14 free fermions in a polyomino of 15 squares

· · · · A ·
· · · · B ·
· C D · E ·
F G H I J K
L M N · · ·
· O · · · ·

A to O are unit squares. Spinless fermions fill the lowest 14 levels λₙ of the continuum −∇² in their union, which has hard walls. Bound each level and the total energy. Which particle numbers close a shell?

Bounds, including those on the gaps between levels, are rounded outwards (lower ones down, upper ones up). Gaps and percentages come from the printed bounds.

With area 15, the Li–Yau bound on the sum is 2π×14²/15 ≥ 82.10. Cutting the region into rectangles, and freeing each side that isn't entirely wall, lowers every level. A rectangle's levels are π² times the sum of (half-waves/length)² along x and y:

piece | size | hard on | levels/π²
ABE | 1×3 | left, right, top | 1 + (1/6)² = 37/36; 1 + (1/2)² = 5/4; too high: 1 + (5/6)² = 61/36
CDGHMN | 2×3 | top | 0 + (1/6)² = 1/36; 0 + (1/2)² = 1/4; (1/2)² + (1/6)² = 5/18; (1/2)² + (1/2)² = 1/2; 0 + (5/6)² = 25/36; (1/2)² + (5/6)² = 17/18; 1 + (1/6)² = 37/36; 1 + (1/2)² = 5/4; too high: 0 + (7/6)² = 49/36
FL | 1×2 | left, bottom, top | (1/2)² + (1/2)² = 1/2; (1/2)² + 1 = 5/4; too high: (1/2)² + (3/2)² = 5/2
I | 1×1 | bottom, top | 0 + 1 = 1; too high: 1 + 1 = 2
J | 1×1 | bottom | 0 + (1/2)² = 1/4; 1 + (1/2)² = 5/4; too high: 0 + (3/2)² = 9/4
K | 1×1 | right, bottom, top | (1/2)² + 1 = 5/4; too high: (3/2)² + 1 = 13/4
O | 1×1 | left, right, bottom | 1 + (1/2)² = 5/4; too high: 1 + (3/2)² = 13/4

Hard partitions raise every level:

piece | size | levels/π²
ABE | 1×3 | 1 + (1/3)² = 10/9; 1 + (2/3)² = 13/9; 1 + 1 = 2; too high: 1 + (4/3)² = 25/9
CDGHMN | 2×3 | (1/2)² + (1/3)² = 13/36; (1/2)² + (2/3)² = 25/36; 1 + (1/3)² = 10/9; (1/2)² + 1 = 5/4; 1 + (2/3)² = 13/9; 1 + 1 = 2; too high: (1/2)² + (4/3)² = 73/36
FL | 1×2 | 1 + (1/2)² = 5/4; 1 + 1 = 2; too high: 1 + (3/2)² = 13/4
IJK | 3×1 | (1/3)² + 1 = 10/9; (2/3)² + 1 = 13/9; 1 + 1 = 2; too high: (4/3)² + 1 = 25/9
O | 1×1 | 1 + 1 = 2; too high: 1 + 2² = 5

Crouzeix–Raviart levels μₙ on triangles of diameter at most h give 1/λₙ ≤ 1/μₙ + (0.1893h)² (Liu). This proves λ₁₈ ≥ 21.8, which lets the Lehmann–Goerisch method turn 17 piecewise polynomial Ritz functions into lower bounds. Level by level, there are four lower bounds and two upper ones:

n | ≥ cut | ≥ enclosing 6×6 box | ≥ Liu | ≥ Lehmann | ≤ Ritz | ≤ partitioned
1 | 0.27 | 0.54 | 2.43 | 2.46680 | 2.46682 | 3.57
2 | 2.46 | 1.37 | 5.08 | 5.14017 | 5.14020 | 6.86
3 | 2.46 | 1.37 | 6.71 | 6.79953 | 6.79956 | 10.97
4 | 2.74 | 2.19 | 7.84 | 7.99718 | 7.99726 | 10.97
5 | 4.93 | 2.74 | 9.41 | 9.55831 | 9.55837 | 10.97
6 | 4.93 | 2.74 | 9.57 | 9.72088 | 9.72094 | 12.34
7 | 6.85 | 3.56 | 10.86 | 10.96092 | 10.96098 | 12.34
8 | 9.32 | 3.56 | 12.52 | 12.67842 | 12.67849 | 14.26
9 | 9.86 | 4.66 | 13.05 | 13.25634 | 13.25642 | 14.26
10 | 10.14 | 4.66 | 13.55 | 13.73238 | 13.73245 | 14.26
11 | 10.14 | 4.93 | 14.21 | 14.45647 | 14.45659 | 19.74
12 | 12.33 | 5.48 | 14.70 | 14.93653 | 14.93662 | 19.74
13 | 12.33 | 5.48 | 15.65 | 15.92531 | 15.92547 | 19.74
14 | 12.33 | 6.85 | 17.43 | 17.75377 | 17.75404 | 19.74

Below, bracketing sums the cut and partitioned columns, and the finer Liu row and the last row sum theirs. The other rows are separate runs. Rows with a polynomial degree use Lehmann–Goerisch and Ritz, on meshes that are plain or graded towards the re-entrant corners. Liu's totals are compared with the last upper bound.

method | size | total ≥ | total ≤ | gap/upper | time
bracketing | 7 and 5 pieces | 101 | 190 | 47% | –
Liu, h = 0.50 | 334 edges | 128.7 | – | 17% | 50 ms
Liu, h = 0.13 | 5656 edges | 153.0 | – | 1.5% | 0.7 s
degree 2 | 95 functions | no bound, as Ritz value 17 is 23.44 | 164.5 | – | 7 ms
degree 3 | 232 functions | 152.9 | 156.4 | 2.2% | 30 ms
degree 3, graded | 946 functions | 154.91 | 155.63 | 0.46% | 80 ms
degree 5, graded | 4746 functions | 155.3830 | 155.3843 | 0.00084% | 0.4 s

With λ₁₅ ≥ 19.46302, the lower bounds' mean spacing is 1.21. The widest proved gaps follow one particle (at least 2.67, or 2.2 spacings), 13 particles (at least 1.82, or 1.5 spacings) and seven particles (at least 1.71, or 1.4 spacings). Even the narrowest, after five particles, is at least 0.16, so all 14 levels are simple.